A few dressed operators in place of all of T1 and T2: the valence electrons of HS···H···H with H1 1.72 Å from S and 0.89 Å from H4

The reacting complex HS···H···H, with H1 1.72 Å from S and 0.89 Å from H4, in a straight line. It lies in the xy plane. Bond lengths in Å: S–H3 1.33. We keep 9 electrons in 7 localized ROHF/6-31G orbitals of the doublet, and freeze the other 10. Filled in the mean field: 1 = σ(H1–H4), 2 = σ(S–H3), 3 = s(S), 4 = pz(S). Half filled: 5 = p(S) − s(H4). Empty: 6 = σ*(S–H3), 7 = σ*(H1–H4).

H = Σ h_pq E_pq + ½ Σ (pq|rs)(E_pq E_rs − δ_qr E_ps), where E_pq = a_p†a_q + b_p†b_q, and a and b annihilate up and down electrons. Our bounds are for this finite model, defined by these rounded integrals, with h_pq = h_qp, (pq|rs) = (qp|rs) = (rs|pq) and all others zero. Repulsion integrals under 12 were replaced by their mean field. All energies are in millihartree.
h11 = −3001, h22 = −3651, h33 = −3773, h44 = −3333, h55 = −3232, h66 = −2869, h77 = −2323, h12 = −37, h13 = −122, h15 = −371, h17 = −226, h23 = −278, h25 = −41, h26 = −337, h27 = 12, h35 = −107, h36 = −82, h37 = 169, h56 = −1, h57 = 297, h67 = −19
(11|11) = 569, (11|22) = 242, (11|33) = 268, (11|44) = 254, (11|55) = 326, (11|66) = 236, (11|77) = 570, (22|22) = 606, (22|33) = 369, (22|44) = 391, (22|55) = 366, (22|66) = 542, (22|77) = 246, (33|33) = 554, (33|44) = 462, (33|55) = 430, (33|66) = 384, (33|77) = 278, (44|44) = 466, (44|55) = 387, (44|66) = 377, (44|77) = 260, (55|55) = 417, (55|66) = 353, (55|77) = 334, (66|66) = 531, (66|77) = 241, (77|77) = 608
(13|13) = 12, (15|15) = 67, (17|17) = 145, (23|23) = 25, (24|24) = 27, (25|25) = 23, (26|26) = 141, (34|34) = 91, (35|35) = 82, (36|36) = 50, (37|37) = 15, (45|45) = 23, (46|46) = 19, (56|56) = 17, (57|57) = 59
(11|15) = −71, (11|17) = 62, (11|25) = 20, (11|26) = 25, (11|35) = 61, (11|57) = 62, (22|15) = 63, (22|17) = 21, (22|23) = 40, (22|26) = −51, (22|27) = −12, (22|36) = 68, (22|37) = −20, (22|57) = −60, (33|13) = 14, (33|15) = 80, (33|17) = 23, (33|26) = 94, (33|36) = −38, (33|37) = −39, (33|57) = −77, (44|13) = 13, (44|15) = 68, (44|17) = 23, (44|23) = 23, (44|26) = 72, (44|36) = 12, (44|37) = −31, (44|57) = −65, (55|15) = 47, (55|23) = 21, (55|26) = 66, (55|37) = −15, (55|57) = −43, (66|15) = 59, (66|17) = 20, (66|23) = 18, (66|26) = −63, (66|36) = 45, (66|37) = −22, (66|57) = −57, (77|15) = −71, (77|17) = 60, (77|25) = 18, (77|26) = 29, (77|35) = 59, (77|57) = 68
(13|15) = 14, (13|17) = 18, (13|35) = 25, (15|17) = 35, (15|26) = 19, (15|37) = −16, (15|57) = −56, (17|35) = 13, (17|57) = −37, (23|26) = 15, (23|36) = 31, (24|34) = 25, (24|46) = 20, (25|35) = 22, (25|56) = 18, (26|36) = −19, (26|57) = −19, (34|46) = 17, (34|47) = −12, (35|37) = −20, (35|56) = 16, (35|57) = 14, (37|57) = 16

Can we bound the energy E of the lowest doublet to within 0.5 with a few well-chosen sums of cubic operators? The variational 2-RDM (two-electron reduced density matrix) lower bound, or bootstrap, is a semidefinite program. Its unknowns are the one- and two-body moments (expectation values), and it minimizes ⟨H⟩ under conditions that the true state meets. The moments that it finds, the minimizer, need not be those of any state. They can be taken real, and averaged over spin rotations and the changes of orbitals' signs that leave H unchanged. For an open shell, averaging over rotations makes the program smaller but the bound weaker. We start with the sum rules ⟨N⟩ = 9, ⟨E_pq N⟩ = 9⟨E_pq⟩ and ⟨S²⟩ = ¾, and with ⟨O†O⟩ ≥ 0 for every O that removes two electrons (the P condition), adds two (Q) or moves one (G). The three-index conditions T1 and T2 are large, so we impose them only on a few chosen operators, such as eigenvectors of their matrices at the current minimizer. Each can give a separate inequality, or a row of a small matrix, which covers their combinations too. At each step we try further conditions, shortlist them by their results, and from that list keep the cheapest that meets the target, or else the cheapest that gains at least half as much as the best.

For orbital 1, say, α1 = a1†a1, β1 = b1†b1, α1′ = 1 − α1, n1 = E11, m1 = 2 − n1, q1 = n1 − 1, S1 is its spin, and z1, s1 and d1 project on zero, single and double occupation. A configuration lists the number of electrons in each orbital. The upper bound comes from a trial state, here the lowest doublet eigenvector, at −18141.82. Its main configurations, with their weights rounded down, are 2222100 95.9%, 2022120 1.0%, 1222101 1.0%, 0222102 1.0%, 2112120 0.17%, 2122110 0.11%. Numbers are computed in floating point unless they are called proved. Proved bounds are rounded outwards. Unproved energies and gains can be off by 1 in their last digit, as we round them so that they add up. Working uses the printed numbers, an expectation value given without working uses the unrounded moments, and a 0 may be a small number rounded.

Step 1. P, Q and G give −18148.80, which leaves a gap of 6.98. We show a few of the moments, rounded, in units of 10⁻⁴. We mostly pick ones that differ a lot from the trial state's, or that a test below depends on.
moment | meaning | trial state | minimizer
q5 | excess electrons in orbital 5 | 15 | 148
s5 | orbital 5 singly occupied | 9959 | 9822
m1n7 | holes in σ(H1–H4) times electrons in σ*(H1–H4) | 565 | 661
m1q5 | holes in σ(H1–H4) times excess electrons in orbital 5 | 29 | 100
n6n7 | electrons in σ*(S–H3) times electrons in σ*(H1–H4) | 13 | 270
E63² | a pair from s(S) to σ*(S–H3) | −599 | −950
E71² | a pair from σ(H1–H4) to σ*(H1–H4) | −1996 | −2158
Against the trial state, the minimizer changes the terms of H that move no electrons by +9.5. Among the others, it saves most on moving a pair from σ(H1–H4) to σ*(H1–H4) (−2.3), then a pair from s(S) to σ*(S–H3) (−1.8), then a pair from σ(S–H3) to σ*(S–H3) (−1.6).

Erdahl's T1 condition is ⟨O†O + OO†⟩ ≥ 0 for any sum O of products of three annihilators. The three-body terms cancel. T2 is like T1, but for products of a creator followed by two annihilators.
We count one eigenvector for each spin multiplet, and mark the quartets with a star. T1's lowest eigenvalues are −83, −56*, −50, −39, −35, −31, −27, −23. T2's lowest eigenvalues are −107, −98, −94, −92*, −76, −71, −66, −64. The lowest eigenvector of T2 begins 0.73 a6†b6a5 + 0.37 b6†b6b5 − 0.36 a6†a6b5 − 0.21 a2†a5b2 + 0.12 b5†b6b2. These terms carry 86% of its weight, and on their own give ⟨O†O + OO†⟩ = −35.

To find the numbered tests, we scan thousands of simple three-index inequalities at the minimizer, and pick a few that it breaks, favouring short ones with a large estimated gain.

(1) This tests a diagonal element of T1 on σ(H1–H4), orbital 5 and σ*(H1–H4), with u = a1a5a7, writing (u,v) for ⟨u†v + vu†⟩.
(u,u) = ⟨α1α5α7 + α1′α5′α7′⟩ = ⟨¼ m1 + ¼ n7 − ¼ m1q5 − ¼ m1n7 + ¼ q5n7 + ⅓ S1·S5 + ⅓ S1·S7 + ⅓ S5·S7⟩ = ¼(379) + ¼(374) − ¼(100) − ¼(661) + ¼(41) + ⅓(−78) + ⅓(11) + ⅓(−107) ≈ −50, which is impossible. The trial state gives 3.1.

T2′ extends T2 by letting each of its two squares add its own single annihilators, on any of the same orbitals, to O. Three sets in braces give the orbitals for each of O's three factors. Eigenvectors halfway to the trial state are taken at the mean of its moments and the minimizer's.
A condition's cost is its number of Lagrange multipliers: one for an equation or inequality, and r(r + 1)/2 for each spin block with r rows, which makes 3724 for P, Q and G. Its gain is the rise in the bound when we add it and solve again.
To search for good orbitals for a type of condition, we estimate the gains of many choices, solve with up to three of the most promising, and list the best. Other candidates may just take the orbitals of a numbered test. In all we solve with 13 conditions, and list 11.
condition | cost | gain
lowest T1 eigenvector | 1 | 0.58
lowest T2 eigenvector | 1 | 0.62
(1) alone | 1 | 0.83
6 lowest T1 eigenvectors as separate inequalities | 6 | 1.30
6 lowest T2 eigenvectors as separate inequalities | 6 | 1.80
6 lowest T1 eigenvectors as one matrix | 16 | 1.41
6 lowest T1 eigenvectors halfway to the trial state as one matrix | 16 | 1.69
6 lowest T2 eigenvectors as one matrix | 16 | 1.89
6 lowest T2 eigenvectors halfway to the trial state as one matrix | 16 | 2.20
T2 on {1,7}†{5}{1,7} | 46 | 1.14
T2′ on the commutators [H, a_p] | 231 | 0.00
We keep the 6 lowest T2 eigenvectors as separate inequalities, and the gap falls to 5.18.

Step 2.
moment | meaning | trial state | minimizer
q5 | excess electrons in orbital 5 | 15 | 112
m1n7 | holes in σ(H1–H4) times electrons in σ*(H1–H4) | 565 | 642
n6n7 | electrons in σ*(S–H3) times electrons in σ*(H1–H4) | 13 | 232
S1·S5 | spin correlation of σ(H1–H4) and orbital 5 | −51 | −23
E71² | a pair from σ(H1–H4) to σ*(H1–H4) | −1996 | −2208

T1's lowest eigenvalues are −61, −57, −36, −30, −25*, −23, −21, −18. T2's lowest eigenvalues are −88, −78, −69, −68, −66, −64, −57*, −49. The lowest eigenvector of T2 begins 0.35 a2†a5b2 − 0.35 b7†b6b2 + 0.33 a7†b7a5 − 0.29 a1†a5b1 + 0.25 b7†b7b5. These terms carry 50% of its weight, and on their own give ⟨O†O + OO†⟩ = 23, so the small terms are what makes it negative.

(2) This tests the amplitude for moving an electron from σ(H1–H4) to σ*(H1–H4) with the T1 operators u = a1b5a7, v = a1b1a5 and w = a5a7b7.
(u,u) = ⟨α1β5α7 + α1′β5′α7′⟩ = ⟨¼ m1 + ¼ n7 − ¼ m1q5 − ¼ m1n7 + ¼ q5n7 − ⅓ S1·S5 + ⅓ S1·S7 − ⅓ S5·S7⟩ = 43
(v,v) = ⟨α1β1α5 + α1′β1′α5′⟩ = ⟨½ − ½ m1 + ½ q5 + z1 − ½ m1q5⟩ = 4999
(w,w) = ⟨α5α7β7 + α5′α7′β7′⟩ = ⟨½ − ½ q5 − ½ n7 + d7 + ½ q5n7⟩ = 4898
(u,v) = ⟨a7†b5†b1a5⟩ = ⟨⅙ E71 + ⅙ E71q5 + ⅓ E51E75⟩ = 445
(u,w) = ⟨−a5†b7†b5a1⟩ = ⟨−⅙ E71 − ⅙ E71q5 − ⅓ E51E75⟩ = −445
(v,w) = ⟨a7†b7†b1a1⟩ = ⟨½ E71²⟩ = −1104
For O = 14u − v + w, (O,O) = 196(43) + 4999 + 4898 − 28(445) + 28(−445) − 2(−1104) = −4387, which is impossible. The trial state gives 1015.

We solve with 12 conditions, and list 10.
condition | cost | gain
lowest T1 eigenvector | 1 | 0.42
6 lowest T1 eigenvectors as separate inequalities | 6 | 0.45
6 lowest T2 eigenvectors as separate inequalities | 6 | 0.58
(2) with any coefficients | 6 | 0.28
12 lowest T1 eigenvectors as separate inequalities | 12 | 0.48
6 lowest T1 eigenvectors as one matrix | 16 | 0.53
6 lowest T2 eigenvectors halfway to the trial state as one matrix | 16 | 0.83
6 lowest T2 eigenvectors as one matrix | 21 | 0.73
6 lowest T2 eigenvectors in one matrix with those kept | 67 | 1.03
T1 on {7}{1,5}{1,2,3,7} | 106 | 0.29
We keep the 6 lowest T2 eigenvectors as separate inequalities, and the gap falls to 4.60.

Step 3.
moment | meaning | trial state | minimizer
d6 | σ*(S–H3) doubly occupied | 139 | 158
q5 | excess electrons in orbital 5 | 15 | 155
s5 | orbital 5 singly occupied | 9959 | 9829
S5·S6 | spin correlation of orbital 5 and σ*(S–H3) | −7 | −39
E71² | a pair from σ(H1–H4) to σ*(H1–H4) | −1996 | −2175

T1's lowest eigenvalues are −44, −35, −23, −22, −19, −19*, −14, −14. T2's lowest eigenvalues are −60, −59, −55, −53, −47*, −46, −44, −41. The lowest eigenvector of T2 begins 0.38 a7†b7a5 − 0.33 a2†a5b2 − 0.31 a7†a6b2 − 0.21 a7†a7b5 − 0.21 b7†b6b2. These terms carry 44% of its weight, and on their own give ⟨O†O + OO†⟩ = 21.

(3) This tests a diagonal element of T2 on orbital 5 and σ*(S–H3), with u = b6†a5a6.
(u,u) = ⟨α5α6β6′ + α5′α6′β6⟩ = ⟨½ n6 − d6 + ⅔ S5·S6⟩ = ½(329) − 158 + ⅔(−39) = −19.5, which is impossible. The trial state gives 5.5.

We solve with 12 conditions, and list 10.
condition | cost | gain
T2 on {6}†{5}{6} | 4 | 0.13
6 lowest T1 eigenvectors as separate inequalities | 6 | 0.36
6 lowest T2 eigenvectors as separate inequalities | 6 | 0.39
12 lowest T2 eigenvectors as separate inequalities | 12 | 0.40
6 lowest T1 eigenvectors as one matrix | 16 | 0.42
6 lowest T1 eigenvectors halfway to the trial state as one matrix | 16 | 0.78
6 lowest T2 eigenvectors as one matrix | 16 | 0.44
12 lowest T1 eigenvectors as one matrix | 67 | 0.92
T1 on {7}{1,3,5}{1,3,7} | 72 | 0.22
6 lowest T2 eigenvectors in one matrix with those kept | 139 | 0.92
We keep the 6 lowest T1 eigenvectors halfway to the trial state as one matrix, and the gap falls to 3.82.

Step 4.
moment | meaning | trial state | minimizer
m4 | holes in pz(S) | 4 | 119
q5 | excess electrons in orbital 5 | 15 | 140
m2m4 | holes in σ(S–H3) times holes in pz(S) | 0 | 70
S2·S4 | spin correlation of σ(S–H3) and pz(S) | 0 | 18
E71² | a pair from σ(H1–H4) to σ*(H1–H4) | −1996 | −2130
Against the trial state, the minimizer changes the terms of H that move no electrons by +3.4. Among the others, it saves most on moving a pair from σ(H1–H4) to σ*(H1–H4) (−1.9), then an electron from σ(S–H3) to σ*(S–H3) (−1.1), then a pair from s(S) to σ*(S–H3) (−1.0).

T1's lowest eigenvalues are −32, −25, −17, −16, −13, −12, −10, −8.3. T2's lowest eigenvalues are −46, −39, −37, −34, −32, −32, −28*, −27. The lowest eigenvector of T2 begins 0.47 a7†b7a5 − 0.26 a7†a7b5 − 0.22 a6†a6b2 + 0.21 b7†b7b5 + 0.19 a7†a6b2. These terms carry 42% of its weight, and on their own give ⟨O†O + OO†⟩ = 44.

(4) This tests the amplitude for moving a pair from σ(S–H3) to pz(S) with the T2 operators u = E42a6 and v = E24a6.
(u,u) = ⟨m2 − ½ m2m4 − ½ m2n6 + ½ m4n6 − 2 S2·S4⟩ = 271 − ½(70) − ½(530) + ½(90) − 2(18) = −20, which is already impossible
(v,v) = ⟨m4 − ½ m2m4 + ½ m2n6 − ½ m4n6 − 2 S2·S4⟩ = 119 − ½(70) + ½(530) − ½(90) − 2(18) = 268
(u,v) = ⟨E42²⟩ = 54
For O = 5u − v, (O,O) = 25(−20) + 268 − 10(54) = −772, which is impossible. The trial state gives 269.

We solve with 11 conditions, and list 10.
condition | cost | gain
(4) with any coefficients | 3 | 0.05
6 lowest T1 eigenvectors as separate inequalities | 6 | 0.32
6 lowest T2 eigenvectors as separate inequalities | 6 | 0.21
12 lowest T2 eigenvectors as separate inequalities | 12 | 0.32
6 lowest T1 eigenvectors as one matrix | 21 | 0.37
6 lowest T1 eigenvectors halfway to the trial state as one matrix | 21 | 0.44
6 lowest T2 eigenvectors as one matrix | 21 | 0.33
6 lowest T1 eigenvectors in one matrix with those kept | 67 | 0.53
T1 on {7}{1,3,5}{1,3,7} | 72 | 0.10
6 lowest T2 eigenvectors in one matrix with those kept | 154 | 0.52
We keep the 6 lowest T1 eigenvectors as separate inequalities, and the gap falls to 3.50.

Step 5.
moment | meaning | trial state | minimizer
d6 | σ*(S–H3) doubly occupied | 139 | 155
m4 | holes in pz(S) | 4 | 87
q5 | excess electrons in orbital 5 | 15 | 99
S5·S6 | spin correlation of orbital 5 and σ*(S–H3) | −7 | −26
E71² | a pair from σ(H1–H4) to σ*(H1–H4) | −1996 | −2103

T1's lowest eigenvalues are −20, −14, −12, −8.7, −8.2, −7.8, −6.7, −6.0. T2's lowest eigenvalues are −30, −27, −27*, −26, −24, −23, −22, −20. The lowest eigenvector of T2 begins 0.40 a6†b6a5 − 0.36 a6†b6a1 + 0.27 a7†b7a5 − 0.22 a6†a6b5 − 0.19 a2†a5b2. These terms carry 45% of its weight, and on their own give ⟨O†O + OO†⟩ = 20.

(5) This tests the amplitude for moving an electron from orbital 5 to σ*(H1–H4) with the T2 operators u = b6†a5a6 and v = b6†a6a7.
(u,u) = ⟨α5α6β6′ + α5′α6′β6⟩ = ⟨½ n6 − d6 + ⅔ S5·S6⟩ = ½(321) − 155 + ⅔(−26) ≈ −11.8, which is already impossible
(v,v) = ⟨α6β6′α7 + α6′β6α7′⟩ = ⟨½ n6 − d6 + ⅔ S6·S7⟩ = ½(321) − 155 + ⅔(−4) ≈ 2.8
(u,v) = ⟨−a7†a5α6 + a7†a5β6⟩ = ⟨⅙ E75n6 + ⅓ E65E76⟩ = ⅙(24) + ⅓(−25) ≈ −4.3
For O = 2u + v, (O,O) = 4(−11.8) + 2.8 + 4(−4.3) ≈ −62, which is impossible. The trial state gives 26.7.

We solve with 11 conditions, and list 10.
condition | cost | gain
lowest T1 eigenvector | 1 | 0.07
(5) with any coefficients | 3 | 0.03
6 lowest T1 eigenvectors as separate inequalities | 6 | 0.15
6 lowest T2 eigenvectors as separate inequalities | 6 | 0.22
6 lowest T2 eigenvectors as one matrix | 16 | 0.30
6 lowest T2 eigenvectors halfway to the trial state as one matrix | 16 | 0.37
6 lowest T1 eigenvectors as one matrix | 21 | 0.21
T2 on {6}†{6}{4,5,7} | 27 | 0.04
6 lowest T2 eigenvectors in one matrix with those kept | 139 | 0.52
6 lowest T1 eigenvectors in one matrix with those kept | 154 | 0.50
We keep the 6 lowest T2 eigenvectors halfway to the trial state as one matrix, and the gap falls to 3.13.

Step 6.
moment | meaning | trial state | minimizer
d6 | σ*(S–H3) doubly occupied | 139 | 152
m4 | holes in pz(S) | 4 | 92
q5 | excess electrons in orbital 5 | 15 | 113
E71² | a pair from σ(H1–H4) to σ*(H1–H4) | −1996 | −2083
E61E56 | electrons from σ(H1–H4) to σ*(S–H3) and from σ*(S–H3) to orbital 5 | −9 | −62

T1's lowest eigenvalues are −28, −23, −13, −12*, −10, −9.8, −7.4, −6.5. T2's lowest eigenvalues are −45, −39, −35, −31, −28, −26, −24, −23*. The lowest eigenvector of T2 begins 0.35 a1†a5b1 + 0.34 a6†b6a5 + 0.31 a6†b6a1 − 0.23 a1†b5a1 − 0.21 a1†a6b1. These terms carry 43% of its weight, and on their own give ⟨O†O + OO†⟩ = 530.

(6) This tests the amplitude for moving an electron from σ(H1–H4) to orbital 5 with the T2 operators u = b6†b1a6, v = α6a5 and w = β6a5.
(u,u) = ⟨β1α6β6′ + β1′α6′β6⟩ = ⟨½ n6 − d6 − ⅔ S1·S6⟩ = ½(317) − 152 − ⅔(8) ≈ 1.2
(v,v) = ⟨α5α6 + α5′α6⟩ = ⟨½ n6⟩ = ½(317) = 158.5
(w,w) = ⟨α5β6 + α5′β6⟩ = ⟨½ n6⟩ = ½(317) = 158.5
(u,v) = ⟨−a5†b6†b1a6⟩ = ⟨−⅙ E51n6 − ⅓ E61E56⟩ = −⅙(61) − ⅓(−62) = 10.5
(u,w) = ⟨a5†b6†b1a6⟩ = ⟨⅙ E51n6 + ⅓ E61E56⟩ = ⅙(61) + ⅓(−62) = −10.5
(v,w) = ⟨α6β6⟩ = ⟨d6⟩ = 152
For O = 2u − v + w, (O,O) = 4(1.2) + 158.5 + 158.5 − 4(10.5) + 4(−10.5) − 2(152) ≈ −66, which is impossible. The trial state gives 48. Mixing in 66/114 ≈ 58% of the trial state would repair it, so alone it can close at most that much of the gap.

We solve with 11 conditions, and list 10.
condition | cost | gain
(6) alone | 1 | 0.01
6 lowest T1 eigenvectors as separate inequalities | 6 | 0.26
6 lowest T2 eigenvectors as separate inequalities | 6 | 0.15
6 lowest T1 eigenvectors as one matrix | 16 | 0.29
6 lowest T2 eigenvectors halfway to the trial state as one matrix | 16 | 0.25
6 lowest T2 eigenvectors as one matrix | 21 | 0.22
T1 on {1}{7}{1,3,5,6,7} | 42 | 0.05
12 lowest T1 eigenvectors as one matrix | 67 | 0.41
6 lowest T1 eigenvectors in one matrix with those kept | 139 | 0.46
6 lowest T2 eigenvectors in one matrix with those kept | 256 | 0.50
We keep the 6 lowest T1 eigenvectors as separate inequalities, and the gap falls to 2.87.

We stop here, at our limit of six steps.

These six additions cost 56, and fall short of the target. Leaving out each addition in turn would lose 1.32, 0.04, 1.08, 0.12, 0.62 and 0.26. For comparison, P, Q and G would leave 2.77 with all of T1 at a cost of 6958, or 0.10 with all of T2′ at a cost of 74781.

For the member of the multiplet with Sz = S, which S₊ annihilates, instead of the average over rotations, P, Q and G alone would cost 10675 and leave an energy gap of 1.74.

For the conditions that we kept, the Lagrange multipliers write H as a constant plus terms with nonnegative expectation values (a sum-of-squares certificate, too long to print). Rounding them and the trial state, checking in exact arithmetic and rounding the result outwards proves −18144.70 ≤ E ≤ −18141.82.
Evaluating the certificate in the trial state shows where the remaining gap is, rounded so as to add up: 0.06 in P, 0.58 in Q, 1.11 in G, 0.41 in step 1's addition, 0.06 in step 2's addition, 0.19 in step 3's addition, 0.15 in step 4's addition, 0.11 in step 5's addition and 0.20 in step 6's addition.